Moment hierarchy for a compass–Heisenberg-type model on an eight-coordinated tetragonal net, J = −0.1

Spins 1/2 with Pauli matrices σ = (X, Y, Z) sit on an infinite eight-coordinated tetragonal net. Its 3D cell has two sites (A1, A2), and A2(−1,0,0) is A2 shifted by (−1,0,0) cells. Each cell's eight bonds are equivalent, with K = 1: x-bonds A1–A2(−1,0,0), A1–A2(1,0,1), A1–A2(0,−2,0), A1–A2(−1,−1,1); y-bonds A1–A2, A1–A2(−1,0,1), A1–A2(−1,−2,0), A1–A2(1,−1,1).
H = Σ K σᵞᵢσᵞⱼ + J Σ σᵢ·σⱼ counts each bond once, with J = −0.1. Here γ is the bond's own axis. Bound the ground-state energy per site, e.

Bounds and proved ranges are rounded outwards (lower ends down, upper ends up). Gaps and percentages come from the printed numbers.

Let k be the mean of ⟨σᵞσᵞ⟩ over the bonds and c that of ⟨σ·σ⟩ over the bonds. Then e = 4k − 0.4 c. A symmetry that permutes the bonds' axes permutes X, Y and Z with them, by a rotation that includes time reversal if the permutation is odd. One bond is diagonal in Bell states, with levels −0.7, −1.1, 0.9, 0.9. Term by term, e ≥ −4 × 1.1 = −4.4000.

Any state bounds e from above. These repeat a unit along the given cell vectors, perhaps with commuting or disjoint gates on top, so that interval arithmetic can evaluate them on the infinite lattice.
optimized unit | repeated by | e ≤
ten unentangled spins | (2,0,1) (1,−1,−1) (1,−2,0) | −1.84 + 10⁻⁶
ten spins with 40 commuting gates exp(−iθSᶻSᶻ), one a bond, in local axes | (2,0,1) (1,−1,−1) (1,−2,0) | −1.9613
one 16-site and one 4-site cluster | (2,−1,0) (1,2,0) (1,1,2) | −1.8847
one 10-site cluster joined by two 4-site and one 2-site gate | (2,0,1) (1,−1,−1) (1,−2,0) | −1.9120

The matrix ⟨P†Q⟩ over any list of operators is positive semidefinite in every state. A ground state averaged over symmetries keeps its energy, so entries can be equated under translations and 16 point operations, and many vanish or coincide by spin symmetries and time reversal. Optimizing over the remaining entries, or moments, is a semidefinite program, whose dual certificate is verified in interval arithmetic. The list is centred on A1, with 1 included, and reach is the sum of an operator's sites' distances from the centre, in bonds. For example, with A1, A2(−1,0,0), A2, A2(1,0,1) as sites 0 to 3, the matrix's real part includes
P \ Q | X₀ | X₁ | X₂ | iZ₀Y₂ | iZ₀Y₃
X₀ | 1 | k | ⟨X₀X₂⟩ | k | ⟨X₀X₂⟩
X₁ | k | 1 | ⟨X₁X₂⟩ | 0 | 0
X₂ | ⟨X₀X₂⟩ | ⟨X₁X₂⟩ | 1 | −⟨Z₀Z₂⟩ | 0
iZ₀Y₂ | k | 0 | −⟨Z₀Z₂⟩ | 1 | ⟨Y₂Y₃⟩
iZ₀Y₃ | ⟨X₀X₂⟩ | 0 | 0 | ⟨Y₂Y₃⟩ | 1

rung | operators added (how many) | moments | e ≥ | relative gap to −1.9613 | uncertified k, c | seconds
1 | X, Y, Z to reach 1 (27); H's own bond strings to reach 1 (24) | 17 | −2.5993 | 33% | −0.69, −0.43 | <0.1
2 | X, Y, Z to reach 3 (555) | 400 | −2.5945 | 32% | −0.70, −0.47 | 1
3 | other Pauli strings on bonds to reach 1 (48) | 400 | −2.1094 | 7.6% | −0.56, −0.31 | 1
4 | other Pauli strings on bonds to reach 3 (384) | 2251 | −2.0826 | 6.2% | −0.55, −0.32 | 7

Starting from rung 3's −2.1094, each group of operators is either dropped or extended by one shell, and the extensions' gains were used to choose rung 4:
operators | e ≥ if dropped | next reach (how many) | moments | e ≥ if extended
X, Y, Z | −2.5994 | not run | – | –
H's own bond strings | −2.1094 | 3 (192) | 1782 | −2.1094
other Pauli strings on bonds | −2.5945 | 3 (384) | 2251 | −2.0826
Dropping X, Y, Z costs most, 0.49 or 331% of that rung's gap. Of the extensions that were run, that of other Pauli strings on bonds gains most, 0.0268 or 18% of that rung's gap.

Rung 4 raises the −4.4000 found by hand to −2.0826, with a separate certificate that isn't printed. So −2.0826 ≤ e ≤ −1.9613, which is 0.1213 to 0.2426 below the unentangled state's −1.84. Minimizing and maximizing a mean under rung 3 and e ≤ −1.9613 bounds it too.
symmetry-averaged mean | rung 4, uncertified | best trial state | proved range
k | −0.552 | −0.528 | −0.567 to −0.487
c | −0.316 | −0.379 | −0.753 to 0.027

At other values of J, rung 3 and a state with commuting gates, its repeating unit and angles chosen afresh for each row, give these bounds, beside the rung's uncertified means:
J | e ≥ | e ≤ | relative gap | k | c
−0.7 | −3.0299 | −2.9960 | 1.1% | −0.12 | 0.92
−0.5 | −2.3337 | −2.2649 | 3.0% | −0.19 | 0.79
−0.3 | −1.9824 | −1.7021 | 16% | −0.49 | 0.03
0.1 | −2.6560 | −2.5544 | 4.0% | −0.55 | −1.10
0.3 | −3.5688 | −3.4365 | 3.8% | −0.54 | −1.16
0.7 | −5.4552 | −5.2269 | 4.4% | −0.53 | −1.19